Is there a bond in the 16tδ state of LiH³⁺?

An electron in ℝ³ has H = −½Δ − 3/r_A − 1/r_B in atomic units, with A and B fixed R apart. In ξ = (r_A+r_B)/R and η = (r_B−r_A)/R, the level that becomes 16t in the united atom, 16tδ, has axial angular momentum m = 2, one node in ξ and 12 nodes in η. With its energy E(R), does W = E + 3/R have a well, or dip under its limit at infinite R?

Bounds are rounded outwards (lower ones down, upper ones up), with the well's depth rounded down and distances after "good to" up. The percentage comes from the printed numbers.

The levels 4dδ, 5fδ, … differ only in η nodes and never cross. At large R the first 12 go to A's n = 4 to 14 and B's n = 4, so 16tδ ends at −1/50 on B (in a tie B's state is lower, as it feels the larger neighbour), with n = 5 and parabolic numbers n₁ = 1, n₂ = 1. There W ≈ −1/50 + 900/R³ (uncertified), which repels at long range through the n = 5 state's quadrupole.

With E = −2p²/R², 2r_Ar_B(H−E) is the sum of X = −∂(ξ²−1)∂ + 4/(ξ²−1) + p²(ξ²−1) − 4Rξ on ξ > 1 and Y = −∂(1−η²)∂ + 4/(1−η²) + p²(1−η²) − 2Rη on |η| < 1. X's second eigenvalue α and Y's 13th β grow with p and cancel at the level, so 16tδ lies above a trial energy exactly when α + β > 0 there. On Laguerre and Legendre series, X and Y are diagonal plus a sum of squares. Dropping the squares beyond a cut gives exact floors under α and β, and zeroing the coefficients beyond it gives ceilings.
An uncertified scan of the curve suggests three distances, and their energies the trial value W = −0.0153, where p² = 1.5R + 0.00765R²:
R = 140, p² ≈ 359.94: α ≥ −443 and β ≥ 444, so α + β ≥ 1.
R = 160, p² ≈ 435.84: α ≤ −506.6 and β ≤ 504.1, so α + β ≤ −2.5.
R = 180, p² ≈ 517.86: α ≥ −570.3 and β ≥ 572.6, so α + β ≥ 2.3.
So W is under −0.0153 at 160 but above it at 140 and 180, and has a minimum between. Shorter cuts at N Laguerre and L Legendre terms show how many that takes:
N | L | W(140) ≥ | W(160) ≤ | W(180) ≥ | well? | time
4 | 20 | −0.02372 | −0.01354 | −0.03972 | undecided | 30 ms
4 | 23 | −0.02038 | −0.01488 | −0.02852 | undecided | 30 ms
4 | 26 | −0.01617 | −0.01537 | −0.02019 | undecided | 30 ms
4 | 29 | −0.01587 | −0.01547 | −0.01585 | undecided | 30 ms
5 | 32 | −0.01519 | −0.01550 | −0.01517 | yes | 30 ms
6 | 35 | −0.01517 | −0.01550 | −0.01515 | yes | 40 ms

Closer triples narrow it. W(154) is at least 1.0×10⁻⁵ under W(152) and 9.7×10⁻⁷ under W(156). W(154.8) is at least 5.9×10⁻⁸ under W(154.6) and 4.9×10⁻⁸ under W(155). So a minimum lies within 0.2 of 154.8, where W ≤ −0.015538.

Here are more enclosures along 16tδ. The kinetic energy T, and W's slope, which the virial theorem gives as −(W+T)/R from unrounded values, are uncertified.
R | E | W + 1/50 | T | slope
93 | [−0.03902, −0.03901] | [0.01323, 0.01325] | 0.0412 | −0.00037
120 | [−0.03829, −0.03828] | [0.00671, 0.00672] | 0.0303 | −0.00014
154 | [−0.03502, −0.03501] | [0.00446, 0.00448] | 0.0159 | −2.3×10⁻⁶
188 | [−0.03102, −0.03101] | [0.00493, 0.00495] | 0.0150 | 5.2×10⁻⁷
250 | [−0.02825, −0.02824] | [0.00375, 0.00376] | 0.0212 | −2.0×10⁻⁵
390 | [−0.02601, −0.02600] | [0.00168, 0.00170] | 0.0224 | −1.1×10⁻⁵

To cover the gaps between these points, note that the product RE falls as R grows, with slope −T. So a floor under E at R keeps W ≥ −0.016 inwards as far as (RE + 3)/(−0.016):
E(188) ≥ −0.03102 gives RW ≥ −2.83176, good to 177.
E(177) ≥ −0.03215 gives RW ≥ −2.69055, good to 168.2.
E(168.2) ≥ −0.03321 gives RW ≥ −2.585922, good to 161.7.
E(161.7) ≥ −0.03404 gives RW ≥ −2.504268, good to 156.6.
E(156.6) ≥ −0.0347 gives RW ≥ −2.43402, good to 152.2.
E(152.2) ≥ −0.03524 gives RW ≥ −2.363528, good to 147.8.
E(147.8) ≥ −0.03576 gives RW ≥ −2.285328, good to 142.9.
E(142.9) ≥ −0.0363 gives RW ≥ −2.18727, good to 136.8.
E(136.8) ≥ −0.037 gives RW ≥ −2.0616, good to 128.9.
E(128.9) ≥ −0.0377 gives RW ≥ −1.85953, good to 117.
E(117) ≥ −0.0385 gives RW ≥ −1.5045, good to 95.
E(95) ≥ −0.0391 gives RW ≥ −0.7145, good to 45.
E(45) ≥ −0.0334 gives RW ≥ 1.497, good to 0.
That is 13 steps. W ≥ −0.01562 takes 32 steps (0.6 s). W ≥ −0.01555 takes 88 steps (1.8 s).

So the least W for R ≤ 188 is in [−0.01555, −0.015538], a gap of 2.5% of the depth 0.000478 that comes next. Leaving the well outwards costs at least 0.000478 hartree, as W(188) ≥ −0.01506. Its bottom is at least 0.0044 above −1/50, so this well is only metastable.